²⁶Al in the d5/2–s1/2–d3/2 shell model with a Gaussian force

²⁶Al is modelled as five protons and five neutrons outside an inert ¹⁶O core, in the finite basis of the orbits 0d5/2, 1s1/2 and 0d3/2 at ε = 0, 0.9 and 5.1 MeV. They interact only through the force v exp(−r₁₂²/(0.6 b)²), for oscillator orbitals of length b, with v = −72, −48, 0 and 0 MeV in triplet-even, singlet-even, triplet-odd and singlet-odd states. Bound the ground-state energy E, the lowest of 69,784 levels.

Bounds are rounded outwards (lower ones down, upper ones up). Gaps come from the printed numbers, and each set of other percentages is rounded to sum to 100%, counting any unlisted rest.

Diagonal elements of the interaction V, in MeV:
d5/2–d5/2, J = 0…5: −1.64, −1.37, −0.44, −0.88, −0.22, −1.63
d5/2–s1/2, J = 2, 3: −0.57, −1.43 (T = 0) and −0.57, 0 (T = 1)
d5/2–d3/2, J = 1…4: −3.01, −1.36, −0.75, −1.63 (T = 0) and 0, −0.22, 0, −0.87 (T = 1)
s1/2–s1/2, J = 0, 1: −1.35, −2.02
s1/2–d3/2, J = 1, 2: −1.43, −0.86 (T = 0) and 0, −0.38 (T = 1)
d3/2–d3/2, J = 0…3: −1.09, −1.09, −0.25, −1.37
Between J = 0 pairs in d5/2, s1/2, d3/2, V ≈ [−1.64, −0.53, −1.34; −0.53, −1.35, −0.43; −1.34, −0.43, −1.09].

Average over all determinants of protons (d5/2)⁵, neutrons (d5/2)⁵. Pair counts times means of the unrounded V, isospin 0 then 1, are (175/12)·(−1.3435) + (365/12)·(−0.3852) for d5/2–d5/2. With Σε = 0, this centroid gives E ≤ −31.30.

H is the sum over 45 pairs of V + (ε₁ + ε₂)/9, whose lowest eigenvalues, with their (J, T), are at least −4.128 (1, 0), −2.679 (0, 1), −2.171 (3, 0) and −1.835 (2, 0). So E ≥ 45·(−4.128) ≥ −185.76. By Yang's bound one pair state holds at most 10·16/(2·24) = 10/3 pairs, so filling the multiplets gives E ≥ 10·(−4.128) + 10·(−2.679) + (70/3)·(−2.171) + (5/3)·(−1.835) ≥ −121.79.

Minimizing ⟨H⟩ over two-body density matrices that obey necessary conditions gives a lower bound. Coupled to good angular momentum, the matrix has 63 entries. D, Q and G require ⟨O†O⟩ ≥ 0 for O = aa, a†a† and a†a, and T1 and T2 require ⟨O†O + OO†⟩ ≥ 0 for a†a†a† and a†a†a, in blocks labelled by the rank and isospin of O. Where a row's optimum clearly violates a block not yet imposed, one is named.
conditions | blocks, largest size | E ≥ | gap | violated eigenvalue | time
D | 10, 5 | −185.76 | 3891% | G(0, 1): −3.4 | 20 ms
DQ | 20, 5 | −185.76 | 3891% | G(0, 1): −3.4 | 40 ms
DG | 22, 8 | −41.99 | 176% | Q(3, 0): −0.11 | 80 ms
DQG | 32, 8 | −41.71 | 169% | T2(3/2, 1/2): −0.21 | 90 ms
+T1 | 45, 22 | −40.54 | 139% | T2(5/2, 1/2): −0.13 | 0.3 s
+T2 | 60, 66 | −38.52 | 87% | – | 1 s
From above, Hartree–Fock (0.1 s) gives −32.57 and diagonalization (69,784 states, 9.9 s) gives −35.17. So −38.52 ≤ E ≤ −35.17 MeV, with the lower bound from the +T2 row, whose own certificate isn't printed. Gaps to that upper bound are shares of 3.87 MeV, the trial state's gain below the centroid.

In the trial state, the DQG certificate's squares make up its gap of 6.54 MeV (G 81%, D 14%, Q 5%). Of its 12 G blocks, these matter most. Listed, from unrounded values, are the lowest eigenvalue at the DQ optimum, the MeV lost if the block is dropped, its squares' value in the trial state, and the main transitions in its leading square.
block | eigenvalue | loss | value | transitions
(0, 1) | −3.36 | 17 | 1.47 | 51% d5/2→d5/2, 38% d3/2→d3/2, 11% s1/2→s1/2
(1, 0) | −3.35 | 5.8 | 0.11 | 42% d3/2→d5/2, 41% d3/2→d3/2, 8% d5/2→d5/2
(1, 1) | −0.83 | 5.3 | 1.43 | 52% d3/2→d5/2, 19% d5/2→d5/2, 13% s1/2→s1/2
(2, 1) | −3.34 | 1.8 | 0.63 | 34% d3/2→d5/2, 23% d3/2→s1/2, 17% s1/2→d5/2
(3, 0) | −3.33 | 1.7 | 0.40 | 49% d3/2→d5/2, 28% d3/2→d3/2, 20% d5/2→d5/2
(2, 0) | −3.31 | 0.81 | 0.38 | 56% d3/2→s1/2, 19% s1/2→d5/2, 17% d5/2→s1/2
(3, 1) | −0.95 | 0.77 | 0.87 | 36% d3/2→d5/2, 26% d5/2→d5/2, 20% s1/2→d5/2

The orbits' occupations (uncertified), and the number of pairs in the fullest J = 0 isotriplet, with I the total spin:
optimum | d5/2 | s1/2 | d3/2 | pairs | ⟨I²⟩
DQ | 5.35 | 1.65 | 3.00 | <0.001 | −384.3
DQG | 6.91 | 2.06 | 1.03 | 2.18 | 0.2
+T1 | 7.18 | 1.90 | 0.92 | 2.30 | 0.4
+T2 | 7.71 | 1.66 | 0.62 | 2.35 | 1.6
Hartree–Fock | 9.71 | 0.23 | 0.06 | 1.86 | 31.5
diagonalization | 8.01 | 1.54 | 0.45 | 2.79 | 0.0

With ⟨H⟩ ≤ −35.17 added, the last rung proves that the lowest state has, on average, 4.81 to 9.82 nucleons in d5/2, 0.00 to 3.99 in s1/2 and 0.00 to 2.39 in d3/2. So d5/2 holds at least 0.18 fewer than the 10 of simple filling.